Dicke model of 20 qubits with a direct dipole coupling

N = 20 qubits with Pauli matrices X, Y, Z couple to an untruncated mode through q = a + a† and y = ΣXᵢ/√N. In units of a's quantum,
H = a†a + 0.5ΣZᵢ + 0.3qy − 0.1y².
Enclose the ground energy E over all spin sectors, and ⟨q²⟩.

Bounds and percentage ranges are rounded outwards (lower ends down, upper ends up), and product states' energies are rounded up. Gaps and percentage errors come from the printed numbers.

With |A|² = A†A, a†a = |a − a†|²/4 + q²/4 − 1/2, so the commuting coordinates x = (q, y) have the potential xᵀKx/4, with K = [1, 0.6; 0.6, −0.4]. The qubits' splitting is Δ = 1. If their total spin were an oscillator (Holstein–Primakoff), the squared frequencies would be the eigenvalues of diag(1, 1)(K + diag(0, 1)), so z² − 1.6z + 0.24 = 0 and z ≈ 0.168, 1.43. The unrounded roots estimate E as (Σ√z − 2)/2 − 10 ≈ −10.1969. A product state with ⟨X⟩ = 0, and each mode in its best Gaussian state, gives E ≤ −10.1000. Ritz's method on 1701 permutation-symmetric states about it gives E ≤ −10.1895, a gain of C ≈ 0.0895.

From below, subtract |A|²/4 for one operator A on each mode and each qubit, as if the ground state were a Gaussian in x.
For a: A = (a − a†) + 0.932q + 0.368y. Its commutator leaves (0.932 − 1)/2 = −0.034.
For a qubit: A = −icY + 1.022(X − y/√20) + (0.361q + 0.713y)/√20. Its own X has the weight 1.022 + (0.713 − 1.022)/20 = 1.00655, so c = 1/1.00655 ≈ 0.99349 makes the commutator supply 0.5Z. In the sum over the group, Σ(X − y/√N)² = N − y² and its cross terms cancel, so the group costs 20(c² + 1.022²)/4 ≤ 10.1576.
Let W's rows be the linear forms in x that end each A. What is left of K is
K + diag(0, 1.022²) − WᵀW = [0.001055, −0.000369; −0.000369, 0.000691].
That is positive semidefinite, with the nonzero pivots 0.0011, 5.6e-4, so E ≥ −0.034 − 10.1576 = −10.1916.

With more digits, and with parts of W left out:
restriction | lower bound | gap/C | time
no x in the mode's A (adiabatic) | −10.612 | 4.7 | 10 ms
W diagonal | −10.551 | 4.0 | 10 ms
no q in the qubits' A | −10.246 | 0.63 | 10 ms
no y in the mode's A | −10.281 | 1.0 | 10 ms
no restriction | −10.1908 | 0.015 | 10 ms
The oscillator estimate is too low by 6.8% to 8.3% of C.

Re-optimized squares give H + 0.05q² ≥ −10.1295 and H − 0.01q² ≥ −10.2045. Subtracting E ≤ −10.1895 and dividing shows 1.2 ≤ ⟨q²⟩ ≤ 1.5 in the ground state, where a's vacuum has 1.

With one thing changed, and C taken afresh in each row:
change | product state's ⟨X⟩ | its energy | oscillator estimate | E | gap/C
mode–qubit couplings × 0.25 | 0 | −10.100000 | −10.116843 | [−10.115736, −10.115704] | 0.0020
× 0.5 | 0 | −10.100000 | −10.129901 | [−10.128344, −10.128257] | 0.0031
× 0.75 | 0 | −10.10000 | −10.15428 | [−10.15158, −10.15128] | 0.0059
× 1.5 | 0.542 | −10.251 | unstable | [−10.484, −10.417] | 0.40
× 2 | 0.836 | −11.947 | unstable | [−12.140, −11.994] | 3.1
each N × 4 | 0 | −40.10000 | −40.19691 | [−40.19525, −40.19480] | 0.0047
each N × 20 | 0 | −200.10000 | −200.19691 | [−200.19658, −200.19647] | 0.0011